Ising model on the square-kagome lattice, with J₁, J₂, J₃, J₄, J₅ and J₆

The infinite square-kagome lattice has sites (−1,−1), (1,−1), (−1,1), (1,1) of type A and (3,0), (0,3) of type B, repeated with periods (6,0) and (0,6), with metric R² = x² + y². Each site has a spin σ = ±1, and H = Σ J σᵢσⱼ, counting each pair once, with couplings labelled by symmetry class.

class | R² | example | pairs per site
1 | 4 | (−1,1) to (1,1), A–A | 2/3
2 | 5 | (1,1) to (3,0), A–B | 4/3
3 | 8 | (−1,−1) to (1,1), A–A | 1/3
4 | 16 | (1,1) to (5,1), A–A | 2/3
5 | 17 | (1,1) to (−3,0), A–B | 4/3
6 | 18 | (3,0) to (0,3), B–B | 2/3

Bound the ground-state energy per site, E₀, for (J₁, J₂, J₃, J₄, J₅, J₆) = (3, −2, 3, −1, 3, −3), (12, −13, 13, 6, 6, 6), (12, 3, 5, 13, 13, −9), (8, 7, 3, −3, 1, −2) and (5, 5, 3, −3, 1, 1).

With spatial averages C = ⟨σᵢσⱼ⟩, the energy per site is E = (2/3)J₁C₁ + (4/3)J₂C₂ + (1/3)J₃C₃ + (2/3)J₄C₄ + (4/3)J₅C₅ + (2/3)J₆C₆. An inequality that holds in every state of a small cluster can be averaged over all the cluster's symmetry images. That makes it a linear constraint on these moments in any configuration, periodic or not. Below, a, b, c, … are the values on a cluster's sites, in order, and brackets give the classes of their pairs. Each step adds a constraint that the last optimum violates, and minimizes E again. The steps were picked from a wider search, with the final certificate known.

For (3, −2, 3, −1, 3, −3), E = 2C₁ − (8/3)C₂ + C₃ − (2/3)C₄ + 4C₅ − 2C₆. Term by term, E ≥ −37/3 at the moments (C₁, C₂, C₃, C₄, C₅, C₆) = (−1, 1, −1, 1, −1, 1).
On the triangle a (−3,0), b (1,1), c (0,3) [bc in class 2; ab in 5; ac in 6], ⟨(a+b−c)²⟩ = 3 − 2C₂ + 2C₅ − 2C₆ ≥ 1, as the sum is odd, so L₁ = 1 − C₂ + C₅ − C₆ ≥ 0. It was −2 at the last optimum; now linear programming gives E ≥ −25/3 at (−1, 1, −1, 1, −1, −1).
On the triangle a (1,−1), b (−3,0), c (1,1) [ac in 1; ab, bc in 5], (a+b+c)² ≥ 1 gives L₂ = 1 + C₁ + 2C₅ ≥ 0. It was −2; now E ≥ −19/3 at (−1, 1, −1, 1, 0, 0).
On (1,−1), (−1,1), (1,1) [ac, bc in 1; ab in 3], (a+b+c)² ≥ 1 gives L₃ = 1 + 2C₁ + C₃ ≥ 0. It was −2; now E ≥ −16/3 at (0, 1, −1, 1, −1/2, −1/2).
On (−1,−1), (3,0), (1,1) [bc in 2; ac in 3; ab in 5], (a−b+c)² ≥ 1 gives L₄ = 1 − C₂ + C₃ − C₅ ≥ 0. It was −1/2; now E ≥ −5 at (−1/3, 1, −1/3, 1, −1/3, −1/3).
The certificate is E + 5 = 2L₁ + (4/3)L₂ + (1/3)L₃ + (2/3)L₄ + (2/3)(1 − C₄), in which no term is negative. From above, a search of periodic cells suggests σ = +1 only where 2x + y ≡ 1 mod 4 (12-site cell). Per cell 4 of 8, 4 of 16, 4 of 4, 0 of 8, 12 of 16 and 4 of 8 pairs are antiparallel, and the moments are (0, 1/2, −1, 1, −1/2, 0), so E₀ = −5.
Relative to the ordering energy (a uniformly random configuration’s energy minus this one’s), 5, the gap went 147%, 67%, 27%, 6.7%, 0, and dropping one constraint reopens it to 67% (L₁), 27% (L₂), 13% (L₃) or 6.7% (L₄). In this structure (3,0) and (3,6) and their periodic copies can each change at no cost, and no two share a term, so the residual entropy is at least (1/6) ln 2 per site.

For (12, −13, 13, 6, 6, 6), E = 8C₁ − (52/3)C₂ + (13/3)C₃ + 4C₄ + 8C₅ + 4C₆. With L₁ to L₄, E ≥ −289/9 at (−1/3, 1, −1/3, −1, −1/3, −1).
On (3,0), (1,1), (0,3) [ab, bc in 2; ac in 6], (a−b+c)² ≥ 1 gives L₅ = 1 − 2C₂ + C₆ ≥ 0. It was −2; now E ≥ −21 at (0, 1/2, −1, −1, −1/2, 0).
On (3,0), (1,1), (5,1) [ab, ac in 2; bc in 4], (b+c−a)² ≥ 1 gives L₆ = 1 − 2C₂ + C₄ ≥ 0. It was −1; now E ≥ −17 at (0, 1/2, −1, 0, −1/2, 0).
The certificate is E + 17 = (4/9)L₁ + (34/9)L₂ + (19/9)L₃ + (40/9)L₅ + 4L₆ + (20/9)(1 + C₃). Take σ = −1 only at (3,0), (−1,1), (1,1), (5,1), (0,3), (−1,5), with periods (6,6), (6,−6) (12-site cell). Per cell 4 of 8, 4 of 16, 4 of 4, 4 of 8, 12 of 16 and 4 of 8 pairs are antiparallel, which matches the optimum, so E₀ = −17.
Relative to the ordering energy, 17, the gap went 89%, 24%, 0, and dropping one constraint reopens it to 22% (L₂), 20% (L₃), 42% (L₅) or 24% (L₆). Dropping just L₁ costs nothing. For general couplings the multipliers are (−4J₂ − 4J₄ − 4J₆)/9 on L₁, (2J₂ + 2J₄ + 6J₅ + 2J₆)/9 on L₂, (3J₁ − J₂ − J₄ − 3J₅ − J₆)/9 on L₃, (2J₆ − 4J₂ − 4J₄)/9 on L₅, 2J₄/3 on L₆ and (J₂ + 3J₃ + J₄ + 3J₅ + J₆ − 3J₁)/9 on (1 + C₃). Varying J₆ alone, the proof holds for −11 ≤ J₆ ≤ 7.

For (12, 3, 5, 13, 13, −9), E = 8C₁ + 4C₂ + (5/3)C₃ + (26/3)C₄ + (52/3)C₅ − 6C₆. With L₁ to L₆, E ≥ −89/3 at (1, −1, −1, −1, −1, 1).
On the sites of L₆, (a+b+c)² ≥ 1 gives L₇ = 1 + 2C₂ + C₄ ≥ 0. It was −2; now E ≥ −22 at (0, 0, −1, −1, −1/2, 1/2).
On the sites of L₄, (a+b+c)² ≥ 1 gives L₈ = 1 + C₂ + C₃ + C₅ ≥ 0. It was −1/2; now E ≥ −109/5 at (−1/5, 0, −3/5, −1, −2/5, 3/5).
On a (−1,−1), b (1,−1), c (3,0), d (−1,1), e (1,1) [ab, ad, be, de in 1; bc, ce in 2; ae, bd in 3; ac, cd in 5], ⟨(a+b+c+d+e)²⟩ = 5 + 8C₁ + 4C₂ + 4C₃ + 4C₅ ≥ 1, so L₉ = 1 + 2C₁ + C₂ + C₃ + C₅ ≥ 0. It was −2/5; now E ≥ −127/6 at (0, 0, −1/2, −1, −1/2, 1/2).
The certificate is E + 127/6 = 6L₁ + (29/6)L₂ + (25/6)L₇ + (1/12)L₈ + (19/12)L₉ + (9/2)(1 + C₄). Take σ = −1 only at (0,−9), (−1,−7), (1,−7), (3,−6), (5,−5), (6,−3), (−1,−1), (1,−1), (7,−1), (−9,0), (9,0), (−7,1), (−5,1), (1,1), (7,1), (−6,3), (−1,5), (5,5), (−3,6), (−1,7), (5,7), (7,7), (0,9), (1,11), with periods (12,12), (12,−12) (48-site cell). Per cell 16 of 32, 32 of 64, 12 of 16, 32 of 32, 48 of 64 and 8 of 32 pairs are antiparallel, which matches the optimum, so E₀ = −127/6.
Relative to the ordering energy, 127/6, the gap went 40%, 3.9%, 3.0%, 0, and dropping one constraint reopens it to 14% (L₁), 34% (L₂), 25% (L₇), 0.26% (L₈) or 3.0% (L₉). For general couplings the multipliers are −2J₆/3 on L₁, (4J₅ + 2J₆ − J₃)/6 on L₂, (4J₂ − J₃ − 2J₆)/6 on L₇, (3J₃ + 4J₅ + 2J₆ − 4J₁)/12 on L₈, (4J₁ + J₃ − 4J₅ − 2J₆)/12 on L₉ and (J₃ + 4J₄ + 2J₆ − 4J₂)/6 on (1 + C₄). Varying J₄ alone, the proof holds for J₄ ≥ 25/4.

For (8, 7, 3, −3, 1, −2), E = (16/3)C₁ + (28/3)C₂ + C₃ − 2C₄ + (4/3)C₅ − (4/3)C₆. With L₁ to L₉, E ≥ −47/3 at (−1, −1, 1, 1, 1, 1).
On (1,−1), (3,0), (1,1) [ac in 1; ab, bc in 2], (a+b+c)² ≥ 1 gives L₁₀ = 1 + C₁ + 2C₂ ≥ 0. It was −2; now E ≥ −26/3 at (0, −1/2, 0, 1, −1/2, 1).
The certificate is E + 26/3 = (1/6)L₂ + (1/2)L₈ + (1/2)L₉ + (25/6)L₁₀ + 2(1 − C₄) + (4/3)(1 − C₆). Take σ = −1 only at (1,−1), (5,−1), (−1,1), (1,1), (5,1), (7,1), (−1,5), (1,5), (5,5), (7,5), (1,7), (5,7), with periods (12,0), (0,12) (24-site cell). Per cell 8 of 16, 24 of 32, 4 of 8, 0 of 16, 24 of 32 and 0 of 16 pairs are antiparallel, which matches the optimum, so E₀ = −26/3.
Relative to the ordering energy, 26/3, the gap went 81%, 0, and dropping one constraint reopens it to 12% (L₈), 3.8% (L₉) or 81% (L₁₀). Dropping just L₂ costs nothing. As C₂ = −1/2 + (1/4)L₈ − (1/4)L₉ + (1/2)L₁₀, any configuration within ε of E₀ has −1/2 − (1/2)ε ≤ C₂ ≤ −1/2 + (1/2)ε.

For (5, 5, 3, −3, 1, 1), E = (10/3)C₁ + (20/3)C₂ + C₃ − 2C₄ + (4/3)C₅ + (2/3)C₆. With L₁ to L₁₀, E ≥ −20/3 at (0, −1/2, 0, 1, −1/2, −1).
On (0,−3), (−3,0), (1,1) [ac, bc in 5; ab in 6], (a+b+c)² ≥ 1 gives L₁₁ = 1 + 2C₅ + C₆ ≥ 0. It was −1; now E ≥ −13/2 at (0, −1/2, −1/2, 1, 0, −1).
On the sites of L₅, (a+b+c)² ≥ 1 gives L₁₂ = 1 + 2C₂ + C₆ ≥ 0. It was −1; now E ≥ −6 at (0, −1/2, 0, 1, −1/2, 0).
On a (1,−1), b (3,0), c (−1,1), d (1,1), e (0,3) [ad, cd in 1; ab, bd, ce, de in 2; ac in 3; ae, bc in 5; be in 6], ⟨(a+b+c+d+e)²⟩ = 5 + 4C₁ + 8C₂ + 2C₃ + 4C₅ + 2C₆ ≥ 1, so L₁₃ = 2 + 2C₁ + 4C₂ + C₃ + 2C₅ + C₆ ≥ 0. It was −1; now E ≥ −17/3 at (0, −1/2, −1, 1, 1/2, 0).
The certificate is E + 17/3 = (1/3)L₈ + (1/3)L₉ + 2L₁₀ + (1/3)L₁₂ + (1/3)L₁₃ + 2(1 − C₄). Take σ = +1 only where y ≡ 1 mod 4 (12-site cell). Per cell 4 of 8, 12 of 16, 4 of 4, 0 of 8, 4 of 16 and 4 of 8 pairs are antiparallel, which matches the optimum, so E₀ = −17/3.
Relative to the ordering energy, 17/3, the gap went 18%, 15%, 5.9%, 0, and dropping one constraint reopens it to 59% (L₁₀) or 5.9% (L₁₃). Dropping just L₈, L₉ or L₁₂ costs nothing. The simpler choice of σ = −1 on type A and σ = +1 on type B has moments (1, −1, 1, 1, −1, 1), so the certificate's nonzero term is L₉ = 2, and it lies (1/3)·2 = 2/3 above the lower bound.

The searches whose results were kept took 0.4 s.